H in a magnetic field of 1 and in a cavity of radius 3: a lower bound from the local energy, built term by term

An electron moves at distance r from a charge 1 fixed at the origin, and at distance ρ from the z axis. A magnetic field of strength 1 is parallel to z. In the symmetric gauge, and with spin left out, it adds 1²/8 times the squared distance from the axis. A hard wall confines it to r ≤ 3. E is the lowest level with angular momentum 0 about the z axis. In atomic units
  H = −∇²/2 + V, with V = ρ²/8 − 1/r.
A large variational calculation gives E ≈ −0.299751 (computed). The task is to prove a lower bound without a basis set.

The configurations are 0 ≤ ρ ≤ r ≤ 3. The lowest state is unique and has no nodes, so it is a function of r and ρ. With Δ = ∇²,
  |∇r|² = 1, |∇ρ|² = 1, ∇r·∇ρ = ρ/r, Δr = 2/r, Δρ = 1/ρ.

The local energy of φ = exp(−S) is
  W = Hφ/φ = V + ΔS/2 − |∇S|²/2.
For any state ψ of this form, integration by parts gives ⟨ψ|H − W|ψ⟩ = ∫|∇ψ − ψ∇φ/φ|²/2 ≥ 0, so E ≥ inf W (Barta's inequality). Here S must be finite inside the region. It may have cusps, but no kink across a surface, which would add a delta function to W. W is concave in the coefficients of S, so optimizing them is a convex problem with one constraint for each configuration, and only a few constraints are active. Adding a multiple of f to S changes W at the rate Δf/2 − ∇S·∇f. It can raise the best bound by at most its coefficient times the sum of these rates, weighted by the active constraints' Lagrange multipliers. Limits are for ε → 0⁺. Where W diverges, the constraint is that its leading coefficient is not negative, and the rates are those of that coefficient. The rates use the printed coefficients. Multipliers and optimized values are only computed. The multipliers add up to 1, apart from those where W diverges, and negligible ones are left out. “Proved” means that W ≥ the bound, with its denominators cleared, was verified rigorously for all configurations by Bernstein subdivision. Proved bounds are rounded down, and the gaps and their percentages come from the bounds and E as printed.

Start with S = αr + β ln(9 − r²), for which
  W = (α − 1)/r + ρ²/8 − 3β/(9 − r²) − 2βr²/(9 − r²)² − (α − 2βr/(9 − r²))²/2.
With β = −0.2 and α = 1, E ≥ −0.49 is proved, which leaves a gap of 0.19 to the computed E.
At the optimum, the active constraints are:
  (1) r = 1.9, ρ = 0 (along the axis): multiplier 1
  (2) r = ε, ρ = 0 (at the origin, along the axis): εW → α − 1, multiplier 0.61
Constraint (1) lies on ρ = 0, where
  W = (α − 1)/r − 3β/(9 − r²) − 2βr²/(9 − r²)² − (α − 2βr/(9 − r²))²/2.

Each new term comes from a scan of simple ones, with constants sized from the variational wave function. Every candidate in turn is added, with all the coefficients roughly optimized, and one is picked by how much of the gap it closes, with a penalty for a long Δf. The other candidates shown are sampled afterwards, favouring those that gain, but leaving out any that beat it or nearly tie. Pairs of the candidates shown are tried too, though some may be skipped. A pair is kept only if it looks clearly better than those tried that include the term picked and have no tiny coefficient. The search also tries dropping a term that it added earlier, or changing any constant in it. These tries are reported only when they are adopted.

Round 1. About 55 candidates are tried for a term γf, including these:
  f = ρ³/r², Δf = 9ρ/r² − 10ρ³/r⁴.
  f = ρ⁴/r, Δf = 16ρ²/r − 8ρ⁴/r³.
  f = rρ²/(1 + r), Δf = 4r/(1 + r) + 6ρ²/(r(1 + r)) − 8ρ²/(1 + r)² + 2rρ²/(1 + r)³.
  f = r²/(5 + r²), Δf = 6/(5 + r²) − 14r²/(5 + r²)² + 8r⁴/(5 + r²)³.
With all the coefficients optimized again:
  f | rates at (1), (2) | weighted sum | best γ | bound
  ρ³/r² | 0, 0 | 0 | no gain (meaning under about 1% of what is left to gain)
  ρ⁴/r | 0, 0 | 0 | no gain
  rρ²/(1 + r) | 1.3, 0 | 1.3 | 0.13 | −0.335
  r²/(5 + r²) | −0.20, 0 | −0.2 | −0.25 | −0.461
Keep rρ²/(1 + r), so that S = αr + β ln(9 − r²) + γrρ²/(1 + r).
With γ = 0.127, β = −0.28 and α = 1.015, E ≥ −0.336 is proved, which leaves a gap of 0.036.
At the optimum, the active constraints are:
  (1) r = 0.46, ρ = 0 (along the axis): multiplier 0.43
  (2) r = 1.8, ρ = 0 (along the axis): multiplier 0.36
  (3) r = 2.04, ρ = 2.04 (perpendicular to the axis): multiplier 0.21
Constraint (3) lies on r = ρ, where
  W = (α − 1)/ρ + ρ²/8 + 5γρ/(1 + ρ) − 4γρ²/(1 + ρ)² + γρ³/(1 + ρ)³ − 3β/(9 − ρ²) − 2βρ²/(9 − ρ²)² − (α + 3γρ²/(1 + ρ) − γρ³/(1 + ρ)² − 2βρ/(9 − ρ²))²/2.

Round 2. About 50 candidates are tried for a term δf, including these:
  f = rρ²/(0.3 + r), Δf = 4r/(0.3 + r) + 6ρ²/(r(0.3 + r)) − 8ρ²/(0.3 + r)² + 2rρ²/(0.3 + r)³.
  f = ln(2 + r² − ρ²), Δf = 2/(2 + r² − ρ²) − 4r²/(2 + r² − ρ²)² + 4ρ²/(2 + r² − ρ²)².
  f = ρ²/r, Δf = 4/r − 4ρ²/r³.
  f = ρ, Δf = 1/ρ. It makes εW → δ/2 at r = 1, ρ = ε, so δ ≥ 0.
  f = ρ⁴/r.
  f = ρ³/(3 + r), Δf = 9ρ/(3 + r) − 8ρ³/(r(3 + r)²) + 2ρ³/(3 + r)³.
With all the coefficients optimized again:
  f | rates at (1), (2), (3) | weighted sum | best δ | bound
  rρ²/(0.3 + r) | 1.2, 1.7, −4.3 | 0.23 | 0.037 | −0.332
  ln(2 + r² − ρ²) | −0.069, −0.86, 0.5 | −0.23 | −0.046 | −0.330
  ρ²/r | 4.3, 1.1, −1.7 | 1.9 | 0.0057 | −0.327
  ρ | +∞, +∞, −1.4 | +∞ | 0.011 | −0.326
  ρ⁴/r | 0, 0, −13 | −2.7 | −0.00082 | −0.333
  ρ³/(3 + r) | 0, 0, −2.3 | −0.48 | −0.0081 | −0.333
Keep ρ, so that S = αr + β ln(9 − r²) + γrρ²/(1 + r) + δρ.
With δ = 0.01, γ = 0.123, β = −0.3 and α = 0.999, E ≥ −0.327 is proved, which leaves a gap of 0.027.
At the optimum, the active constraints are:
  (1) r = 1.62, ρ = 0.94 (at 35° to the axis): multiplier 0.65
  (2) r = 1.6, ρ = 1.6 (perpendicular to the axis): multiplier 0.18
  (3) r = 0.23, ρ = 0.16 (at 44° to the axis): multiplier 0.17

Round 3. About 50 candidates are tried for a term ηf, including these:
  f = ρ⁴/r³, Δf = 16ρ²/r³ − 18ρ⁴/r⁵.
  f = ρ², Δf = 4.
  f = ln(3 + r), Δf = 2/(r(3 + r)) − 1/(3 + r)².
  f = rρ²/(3 + r), Δf = 4r/(3 + r) + 6ρ²/(r(3 + r)) − 8ρ²/(3 + r)² + 2rρ²/(3 + r)³.
With all the coefficients optimized again:
  f | rates at (1), (2), (3) | weighted sum | best η | bound
  ρ⁴/r³ | 0.81, −2.1, 7.4 | 1.4 | no gain
  ρ² | 0.439, −2.63, 1.77 | 0.11 | 0.0098 | −0.3257
  ln(3 + r) | −0.16, −0.20, 0.98 | 0.027 | 0.46 | −0.3190
  rρ²/(3 + r) | 0.20, −0.84, 0.21 | 0.015 | 0.029 | −0.3259
Keep ln(3 + r), so that S = αr + β ln(9 − r²) + γrρ²/(1 + r) + δρ + η ln(3 + r).
With η = 0.5, δ = 0.02, γ = 0.11, β = −0.48 and α = 0.838, E ≥ −0.3195 is proved, which leaves a gap of 0.020.
At the optimum, the active constraints are:
  (1) r = 0.58, ρ = 0.41 (at 45° to the axis): multiplier 0.6
  (2) r = 1.85, ρ = 0.98 (at 32° to the axis): multiplier 0.31
  (3) r = 2.34, ρ = 2.34 (perpendicular to the axis): multiplier 0.09

Round 4. Try other constants in the term rρ²/(1 + r), written as rρ²/(k + r):
  k = 0.2: −0.3179
  k = 0.5: −0.3138
  k = 3: −0.3317
  k = 5: −0.3363
Keep k = 0.5, so that S = αr + β ln(9 − r²) + γrρ²/(0.5 + r) + δρ + η ln(3 + r).
With η = 0.8, δ = 0.008, γ = 0.092, β = −0.586 and α = 0.743, E ≥ −0.3142 is proved, which leaves a gap of 0.014.
At the optimum, the active constraints are:
  (1) r = 0.99, ρ = 0.99 (perpendicular to the axis): multiplier 0.44
  (2) r = 0.43, ρ = 0.25 (at 36° to the axis): multiplier 0.3
  (3) r = 2, ρ = 0.7 (at 20° to the axis): multiplier 0.2
  (4) r = 2.45, ρ = 2.45 (perpendicular to the axis): multiplier 0.06

Round 5. About 45 candidates are tried for a term ζf, including these:
  f = r³, Δf = 12r.
  f = ln(0.3 + r), Δf = 2/(r(0.3 + r)) − 1/(0.3 + r)².
  f = ρ²/(0.3 + ρ), Δf = 4/(0.3 + ρ) − 5ρ/(0.3 + ρ)² + 2ρ²/(0.3 + ρ)³.
  f = ρ²/(0.3 + r), Δf = 4/(0.3 + r) − 6ρ²/(r(0.3 + r)²) + 2ρ²/(0.3 + r)³.
  f = ρ⁴/(3 + r)³, Δf = 16ρ²/(3 + r)³ − 30ρ⁴/(r(3 + r)⁴) + 12ρ⁴/(3 + r)⁵.
With all the coefficients optimized again:
  f | rates at (1), (2), (3), (4) | weighted sum | best ζ | bound
  r³ | 2.3, 2.0, −5.0, −26 | −0.95 | −0.0049 | −0.3114
  ln(0.3 + r) | −0.48, 0.80, −0.49, −0.74 | −0.11 | −0.0084 | −0.3130
  ρ²/(0.3 + ρ) | −0.65, 1.5, 0.20, −2.0 | 0.084 | 0.010 | −0.3130
  ρ²/(0.3 + r) | −0.95, 1.8, 0.54, −2.2 | 0.098 | 0.0029 | −0.3137
  ρ⁴/(3 + r)³ | 0.010, 0.011, 0.024, −0.45 | −0.015 | −0.085 | −0.3132
Keep r³, so that S = αr + β ln(9 − r²) + γrρ²/(0.5 + r) + δρ + η ln(3 + r) + ζr³.
With ζ = −0.005, η = 0.8, δ = 0.006, γ = 0.09, β = −0.699 and α = 0.736, E ≥ −0.3116 is proved, which leaves a gap of 0.012.
At the optimum, the active constraints are:
  (1) r = 1.04, ρ = 0.82 (at 52° to the axis): multiplier 0.72
  (2) r = 0.25, ρ = 0.14 (at 34° to the axis): multiplier 0.12
  (3) r = 1.76, ρ = 0.57 (at 19° to the axis): multiplier 0.1
  (4) r = 2.5, ρ = 2.5 (perpendicular to the axis): multiplier 0.06

Round 6. About 45 candidates are tried for a term κf, including these:
  f = ρ⁴/(1 + r), Δf = 16ρ²/(1 + r) − 10ρ⁴/(r(1 + r)²) + 2ρ⁴/(1 + r)³.
  f = r²/(2 + r²), Δf = −4(r² − 6)/(2 + r²)³.
  f = ρ²/r.
  f = ρ⁴/(3 + r), Δf = 16ρ²/(3 + r) − 10ρ⁴/(r(3 + r)²) + 2ρ⁴/(3 + r)³.
  f = ρ⁶, Δf = 36ρ⁴.
With all the coefficients optimized again:
  f | rates at (1), (2), (3), (4) | weighted sum | best κ | bound
  ρ⁴/(1 + r) | 1.2, 0.12, 0.79, −27 | −0.66 | −0.0037 | −0.3102
  r²/(2 + r²) | −0.19, 1.1, −0.31, −0.36 | −0.057 | −0.038 | −0.3105
  ρ²/r | −0.080, 5.2, 0.83, −2.5 | 0.50 | 0.0018 | −0.3107
  ρ⁴/(3 + r) | 0.70, 0.046, 0.46, −18 | −0.52 | −0.0059 | −0.3097
  ρ⁶ | 5.9, 0.0067, 1.7, −740 | −40 | −0.00016 | −0.3083
Keep ρ⁶, so that S = αr + β ln(9 − r²) + γrρ²/(0.5 + r) + δρ + η ln(3 + r) + ζr³ + κρ⁶.
With κ = −0.0002, ζ = −0.009, η = 1, δ = 0.004, γ = 0.0886, β = −0.856 and α = 0.6681, E ≥ −0.3086 is proved, which leaves a gap of 0.0088.

In all, S = 0.6681r − 0.856 ln(9 − r²) + 0.0886rρ²/(0.5 + r) + 0.004ρ + ln(3 + r) − 0.009r³ − 0.0002ρ⁶
gives E ≥ −0.3086. The gap is 4.7% of the first one. Optimized, all the terms give −0.3083, and leaving out one that was added earlier would give:
  without rρ²/(0.5 + r): −0.375
  without ρ: −0.3112
  without ln(3 + r): −0.328
  without r³: −0.3128